Density-matrix bounds for H₂SiSH⁺ as the orbital space grows

The model geometry is planar Cs, with these bond lengths in Å: Si–S 2.04; Si–H1 1.47; Si–H2 1.47; S–H3 1.36. Angles: H1–Si–S 115°, H2–Si–S 121°, H3–S–Si 96°. Dihedral: H1–Si–S–H3 180°. H(M) is the Coulomb Hamiltonian of 10 electrons in the 5 highest filled orbitals of restricted Hartree–Fock/def2-SVP and the first M − 5 of their MP2 natural virtual orbitals, with 11 inner orbitals (9 a′, 2 a″) kept full. This finite model is defined by its integrals in double precision, and its lower bounds say nothing about the continuum.

Orbitals (Cs labels; main atomic weights; outer means beyond the valence shells):
1 (a′): σ(Si–S, Si–H); Si 3s 44%, H1 1s 16%, H2 1s 15%
2 (a′): σ(Si–H2, S–H3); S 3p 35%, Si 3p 26%, H2 1s 16%
3 (a′): σ(Si–H1); Si 3p 34%, H1 1s 33%, S 3p 17%
4 (a′): σ(Si–S); S 3p 63%, Si 3p 12%
5 (a″): π(Si–S); S 3p 85%, Si 3p 14%
6 (a″): π*(Si–S); Si 3p 63%, S 3p 14%, non-valence 23%
7 (a′): σ*(Si–S, S–H3); S 3p 36%, Si 3s 17%, H3 1s 14%, non-valence 14%
8 (a′), 9 (a′): partly outer
10 (a′): σ*(Si–H); H1 1s 22%, Si 3p 20%, Si 3s 20%, non-valence 18%
11 (a″): outer S d

E(M) is its lowest singlet eigenvalue, in millihartree (mEh) from the Hartree–Fock determinant Φ, at −687.7188 hartree. How tight are the lower bounds at M = 6, 7, 8, 9, 10 and 11, and does a bound for one space hold in the next?

Energy bounds are rounded outwards (lower ones down, upper ones up), and the tabulated MP2, CCSD and CCSD(T) energies towards E. The gaps and percentages that follow come from the printed numbers, and are rounded up where marked ≤.

⟨H⟩ is linear in the one- and two-electron density matrices (the moments), so its minimum under conditions that every state obeys is a lower bound, here certified in interval arithmetic. The minimizing moments are called the optimum. With annihilators a, occupations n = a†a and their total N, ⟨B†B⟩ ≥ 0 for any linear combination B of monomials aa (D), a†a† (Q) or a†a (G). For aaa (T1) or a†aa (T2), the three-electron terms cancel in ⟨B†B + BB†⟩ ≥ 0. The moments are spin-invariant, and obey the sum rules ⟨X(N − 10)⟩ = ⟨XS_z⟩ = 0 for X = 1 or a†a.

The MP2 occupations of orbitals 6 to 11 are 0.027, 0.025, 0.016, 0.016, 0.013, 0.0097. Full CI gives the trial states Ψ, which are numerically exact.
M | determinants | totally symmetric singlet functions | distinct moments | E ≤
6 | C(6,5)² = 36 | 13 | 204 | −10.4295
7 | C(7,5)² = 441 | 106 | 365 | −30.4381
8 | C(8,5)² = 3,136 | 616 | 616 | −45.9148
9 | C(9,5)² = 15,876 | 2,744 | 990 | −63.56
10 | C(10,5)² = 63,504 | 9,996 | 1,526 | −78.25
11 | C(11,5)² = 213,444 | 30,744 | 2,041 | −94.09

Lower bounds, each with its gap over the correlation energy −E(M) and its seconds (– was not run):
M | DQ | DQG | DQG+T1 | DQG+T1+T2
6 | −10.4296 (≤ 0.00096%, 0.03) | −10.4296 (≤ 0.00096%, 0.06) | −10.4296 (≤ 0.00096%, 0.1) | −10.4296 (≤ 0.00096%, 0.5)
7 | −88.5 (191%, 0.07) | −31.919 (4.9%, 0.1) | −31.114 (2.2%, 0.3) | −30.4756 (0.12%, 1.9)
8 | −168.4 (267%, 0.2) | −53.93 (17%, 0.3) | −47.883 (4.3%, 0.8) | −46.0479 (0.29%, 6.3)
9 | −353 (455%, 0.6) | −79.59 (25%, 1) | −68.32 (7.5%, 2.1) | –
10 | −602 (669%, 1.2) | −104.0 (33%, 1.7) | −86.55 (11%, 3.8) | –
11 | −769 (717%, 2.0) | −122.6 (30%, 3.5) | −105.87 (13%, 7.8) | –
At M = 6 there are only two holes, for which Q is exact.

At M = 7 (moments are uncertified), the DQG optimum violates T1, for example on orbitals 1 [σ(Si–S, Si–H)], 3 [σ(Si–H1)], 4 [σ(Si–S)], 5 [π(Si–S)], 6 [π*(Si–S)] and 7 [σ*(Si–S, S–H3)]. Take B₁ = a₇↓a₇↑a₅↑, B₂ = a₇↑a₆↑a₃↓, B₃ = a₇↑a₆↑a₁↓ and B₄ = a₇↑a₆↑a₄↓ (braces are anticommutators).
rounded mean of | Ψ | DQG
{B₁†, B₁} = n₅↑n₇↑n₇↓ + (1−n₅↑)(1−n₇↑)(1−n₇↓) = 1 − n₅↑ − n₇↑ − n₇↓ + n₅↑n₇↑ + n₅↑n₇↓ + n₇↑n₇↓ | 0.01537 | 0.01760
{B₂†, B₂} = n₃↓n₆↑n₇↑ + (1−n₃↓)(1−n₆↑)(1−n₇↑) | 0.00215 | 0.00380
{B₃†, B₃} = n₁↓n₆↑n₇↑ + (1−n₁↓)(1−n₆↑)(1−n₇↑) | 0.00203 | 0.00364
{B₄†, B₄} = n₄↓n₆↑n₇↑ + (1−n₄↓)(1−n₆↑)(1−n₇↑) | 0.00307 | 0.00329
{B₁†, B₂} = −[n₇↑ + (1−n₇↑)]a†₅↑a†₇↓a₆↑a₃↓ = −a†₅↑a†₇↓a₆↑a₃↓ | −0.00226 | −0.00244
{B₁†, B₃} = −[n₇↑ + (1−n₇↑)]a†₅↑a†₇↓a₆↑a₁↓ = −a†₅↑a†₇↓a₆↑a₁↓ | −0.00198 | −0.00223
{B₁†, B₄} = −[n₇↑ + (1−n₇↑)]a†₅↑a†₇↓a₆↑a₄↓ = −a†₅↑a†₇↓a₆↑a₄↓ | −0.00564 | −0.00653
{B₂†, B₃} = [n₆↑n₇↑ − (1−n₆↑)(1−n₇↑)]a†₃↓a₁↓ = −(1 − n₆↑ − n₇↑)a†₃↓a₁↓ | 0.00013 | −0.00039
{B₂†, B₄} = [n₆↑n₇↑ − (1−n₆↑)(1−n₇↑)]a†₃↓a₄↓ = −(1 − n₆↑ − n₇↑)a†₃↓a₄↓ | 0.00048 | −0.00002
{B₃†, B₄} = [n₆↑n₇↑ − (1−n₆↑)(1−n₇↑)]a†₁↓a₄↓ = −(1 − n₆↑ − n₇↑)a†₁↓a₄↓ | 0.00032 | −0.00061
For B = B₁ + B₂ + B₃ + 2B₄, the last column gives ⟨B†B + BB†⟩ = 0.01760 + 0.00380 + 0.00364 + 4×0.00329 − 2×0.00244 − 2×0.00223 − 4×0.00653 − 2×0.00039 − 4×0.00002 − 4×0.00061 = −0.00056, against 0.00425 in Ψ. Alone, this 4×4 block gives E ≥ −31.915, closing 0.3% of the gap.

At M = 7, the DQG optimum violates T2, for example on orbitals 5 [π(Si–S)] and 6 [π*(Si–S)]. For B = a†₆↓a₆↑a₅↑, {B†, B} = n₅↑n₆↑(1−n₆↓) + (1−n₅↑)(1−n₆↑)n₆↓ = n₆↓ + n₅↑n₆↑ − n₅↑n₆↓ − n₆↑n₆↓ has the mean 0.0005 in Ψ, but −0.0003 in that optimum. Alone, this inequality gives E ≥ −31.910, closing 0.6% of the gap.

At M = 8, the DQG optimum violates T1, for example on orbitals 5 [π(Si–S)], 6 [π*(Si–S)] and 8 [partly outer]. For B = a₈↑a₆↑a₅↑, {B†, B} = n₅↑n₆↑n₈↑ + (1−n₅↑)(1−n₆↑)(1−n₈↑) = 1 − n₅↑ − n₆↑ − n₈↑ + n₅↑n₆↑ + n₅↑n₈↑ + n₆↑n₈↑ has the rounded mean 0.000 in Ψ, but −0.002 in that optimum. Alone, this inequality gives E ≥ −53.68, closing 3.1% of the gap.

At M = 8, the DQG optimum violates T2, for example on orbitals 5 [π(Si–S)], 6 [π*(Si–S)] and 7 [σ*(Si–S, S–H3)]. Take B₁ = a†₇↓a₇↑a₆↑ and B₂ = a†₅↓a₆↑a₅↑.
rounded mean of | Ψ | DQG
{B₁†, B₁} = n₆↑n₇↑(1−n₇↓) + (1−n₆↑)(1−n₇↑)n₇↓ = n₇↓ + n₆↑n₇↑ − n₆↑n₇↓ − n₇↑n₇↓ | 0.0053 | 0.0018
{B₂†, B₂} = n₅↑(1−n₅↓)n₆↑ + (1−n₅↑)n₅↓(1−n₆↑) | 0.0016 | 0.0006
{B₁†, B₂} = −[n₆↑ + (1−n₆↑)]a†₅↓a†₇↑a₇↓a₅↑ = −a†₅↓a†₇↑a₇↓a₅↑ | −0.0011 | −0.0030
In the last column the cross term's size exceeds the Cauchy–Schwarz limit √(0.0018×0.0006) = 0.0010. For B = B₁ + B₂, ⟨B†B + BB†⟩ = 0.0018 + 0.0006 − 2×0.0030 = −0.0036, against 0.0047 in Ψ. Alone, this 2×2 block gives E ≥ −53.74, closing 2.4% of the gap.

The best bounds enclose the fall in E at each step. The last two columns name the first trial state that lies below the smaller space's lower bound.
step | at least | at most | undercuts DQG | undercuts DQ
6 → 7 | −10.4296 − (−30.4381) = 20.0085 | −10.4295 − (−30.4756) = 20.0461 | M = 7 | M = 7
7 → 8 | −30.4756 − (−45.9148) = 15.4392 | −30.4381 − (−46.0479) = 15.6098 | M = 8 | M = 11
8 → 9 | −46.0479 − (−63.56) = 17.5121 | −45.9148 − (−68.32) = 22.4052 | M = 9 | none here
9 → 10 | −68.32 − (−78.25) = 9.93 | −63.56 − (−86.55) = 22.99 | M = 11 | none here
10 → 11 | −86.55 − (−94.09) = 7.54 | −78.25 − (−105.87) = 27.62 | none here | none here
So a bound does not carry over: the best one for M = 6, 7, 8, 9 or 10 is provably false in the next space.

Floating-point approximations, and the side of E(M) on which the bounds put them:
M | MP2 | CCSD | CCSD(T)
6 | −6.9 above | −10.4296 undecided | −10.4296 undecided
7 | −22.7 above | −30.254 above | −30.367 above
8 | −34.6 above | −45.62 above | −45.811 above
9 | −51.9 above | −62.95 above | −63.38 above
10 | −62.4 above | −77.48 above | −78.01 above
11 | −78.2 above | −93.10 above | −93.77 above
With all 35 virtual orbitals, MP2 gives −176.1.